Sum-rule bounds on the π polarizability of [CH₂CHCHCHCHCHCHOH]⁺

C₇H₉O⁺ is the planar all-trans zigzag CH₂–CH–CH–CH–CH–CH–CH–OH, numbered 1 to 8 in that order. Its chain bonds lie in the yz plane at ±30° to +y, with the even atoms towards +z, and all its angles are 120°, with the zigzag continued by the H on O8. It has C1–C2 = 1.36, C2–C3 = 1.43, C3–C4 = 1.39, C4–C5 = 1.41, C5–C6 = 1.40, C6–C7 = 1.38, C7–O8 = 1.30, C–H = 1.09 and O–H = 0.97 Å. Ĥ is the Coulomb Hamiltonian of 8 π electrons (50 more are frozen) in 8 orbitals: π₁² π₂² π₃² π₄² of Hartree–Fock (RHF) in cc-pVDZ, and the 4 virtual π combinations closest to the STO-3G space. Its rounded integrals define a finite-basis problem, not the continuum one. Energies are in Eh, with totals counted from E(RHF) = −344.925 Eh. The Fock levels are π₁ −0.772 (73% on O8), π₂ −0.634 (28% on C4), π₃ −0.563 (28% on C2), π₄ −0.462 (28% on C4), π₅ −0.088 (31% on C5), π₆ 0.063 (24% on C7), π₇ 0.176 (24% on C6) and π₈ 0.246. Percentages are uncertified weights of orbitals on atoms and, below, of vectors in excitations i → a of the RHF determinant (only the largest are listed).

ψ is the lowest of 1764 ¹A′ states (in Cs). An excited state n, at ω above it, has strength s = |⟨n|Y|ψ⟩|², where Y sums the electrons' coordinates. Bound α_yy = 2Σs/ω, and likewise α_zz, in atomic units, from the sums m_k = Σsωᵏ, which are expectation values in ψ, and a sharp floor under ω. Bounds are rounded outwards. Widths are taken from the printed bounds; other table entries, intermediate steps and diagnostics use unrounded values.

Y takes ψ into 1763 excited ¹A′ states, as 79% π₄ → π₅. The lowest (78% π₄ → π₅) has ω ≥ Δ = 0.177. Both ψ and Δ come from an untimed diagonalization, and are then verified. The sums are m₀ = 17.6305, m₁ = 3.50654, m₂ = 0.830135 and m₃ = 0.272835. Putting every ω at Δ gives Unsöld's α_yy ≤ 2m₀/Δ = 35.261/0.177 ≈ 200. The mean is a₁ = m₁/m₀ = 0.19889, so by convexity α_yy ≥ 35.261/0.19889 ≈ 177. With the variance b₁² = m₂/m₀ − a₁² ≈ 0.007528, the worst case is a 2×2 matrix with elements a₁, b₁ and a* that has one level at Δ. That needs a* = 0.177 + 0.007528/(0.19889 − 0.177) ≈ 0.5209, so α_yy ≤ 35.261/(0.19889 − 0.007528/0.5209) ≈ 192. From m₃ the true element is a₂ ≈ 0.6128, and 35.261/(0.19889 − 0.007528/0.6128) ≈ 188.9 is a lower bound again. In general the sums through m_2k fix k Lanczos steps, and α_yy = 2m₀/(a₁ − b₁²/(a₂ − b₂²/…)). As the derivatives of 1/ω alternate in sign, this is too low when cut off after a_k (Gauss), and too high when closed by the a* that puts a pole at Δ (Radau):
k | a_k | b_k | a* | α_yy ≥ | ≤ | width/middle
1 | 0.1989 | 0.08676 | 0.5209 | 177 | 192 | 8.1%
2 | 0.6128 | 0.2387 | 0.7965 | 188.9 | 190.7 | 0.95%
3 | 1.011 | 0.3815 | 0.8565 | 190.22 | 190.52 | 0.16%
4 | 1.150 | 0.4518 | 0.8734 | 190.431 | 190.495 | 0.034%
5 | 1.418 | 0.6863 | 1.042 | 190.466 | 190.488 | 0.012%

The 5 steps take 10 ms. At k = 2, Gauss puts the rounded strengths 16.95 at 0.181 and 0.69 at 0.630, and Radau 16.43 at 0.177, 1.13 at 0.468 and 0.07 at 0.964. The uncertified spectrum's main lines are 16.4 at 0.177 (78% π₄ → π₅), 0.158 at 0.386 (19% π₄ → π₈) and 0.180 at 0.405 (59% π₁ → π₅). Radau's pole at Δ gives 97% of its bound, and the real level 97% of α_yy. The upper side has 8.3% of the unrounded slack. The oscillator strengths sum to 2m₁ = 7.01, against 8 active electrons.

Z takes ψ into 1763 excited ¹A′ states, as 30% π₂ → π₈, 24% π₃ → π₇ and 18% π₄ → π₆. The lowest (78% π₄ → π₅) has ω ≥ Δ = 0.177. Here m₀ = 2.204, so α_zz ≤ 4.407/0.177 < 25.0, and then:
k | a_k | b_k | a* | α_zz ≥ | ≤ | width/middle
1 | 0.5204 | 0.1479 | 0.2407 | 8.46 | 10.27 | 19%
2 | 0.5845 | 0.2860 | 0.4149 | 9.12 | 9.51 | 4.2%
3 | 0.8815 | 0.4511 | 0.6131 | 9.26 | 9.38 | 1.3%
4 | 1.087 | 0.4484 | 0.6015 | 9.308 | 9.342 | 0.36%
5 | 1.272 | 0.6168 | 0.7446 | 9.319 | 9.332 | 0.14%

By each table's last row, the difference α_yy − α_zz lies in [181.134, 181.169], and its sign is settled at k = 1. At a frequency ν < 0.177, 2/ω becomes 1/(ω − ν) + 1/(ω + ν). At k = 5, the ν² coefficient of α_yy lies in [5925.0, 5931.7], and α_yy(ν) in:
ν | k = 1 | k = 2 | k = 5
0.053 | [190, 210] | [206.3, 209.0] | [208.738, 208.784]
0.11 | [255, 310] | [297, 308] | [306.88, 307.21]
0.16 | [502, 1029] | [842, 1021] | [1005, 1018]

Changing C6–C7 from 1.38 Å, with new orbitals:
C6–C7 | Δ | m₀ | a₁ | b₁ | α_yy at k = 1 | at k = 5
1.20 Å | 0.183 | 16.47 | 0.2081 | 0.0917 | [158, 172] | [170.728, 170.758]
1.50 Å | 0.173 | 17.83 | 0.1988 | 0.0905 | [179, 196] | [194.914, 194.949]
1.70 Å | 0.174 | 16.40 | 0.2164 | 0.100 | [151, 171] | [169.102, 169.164]

So α_yy is higher at 1.50 Å than at any other value shown.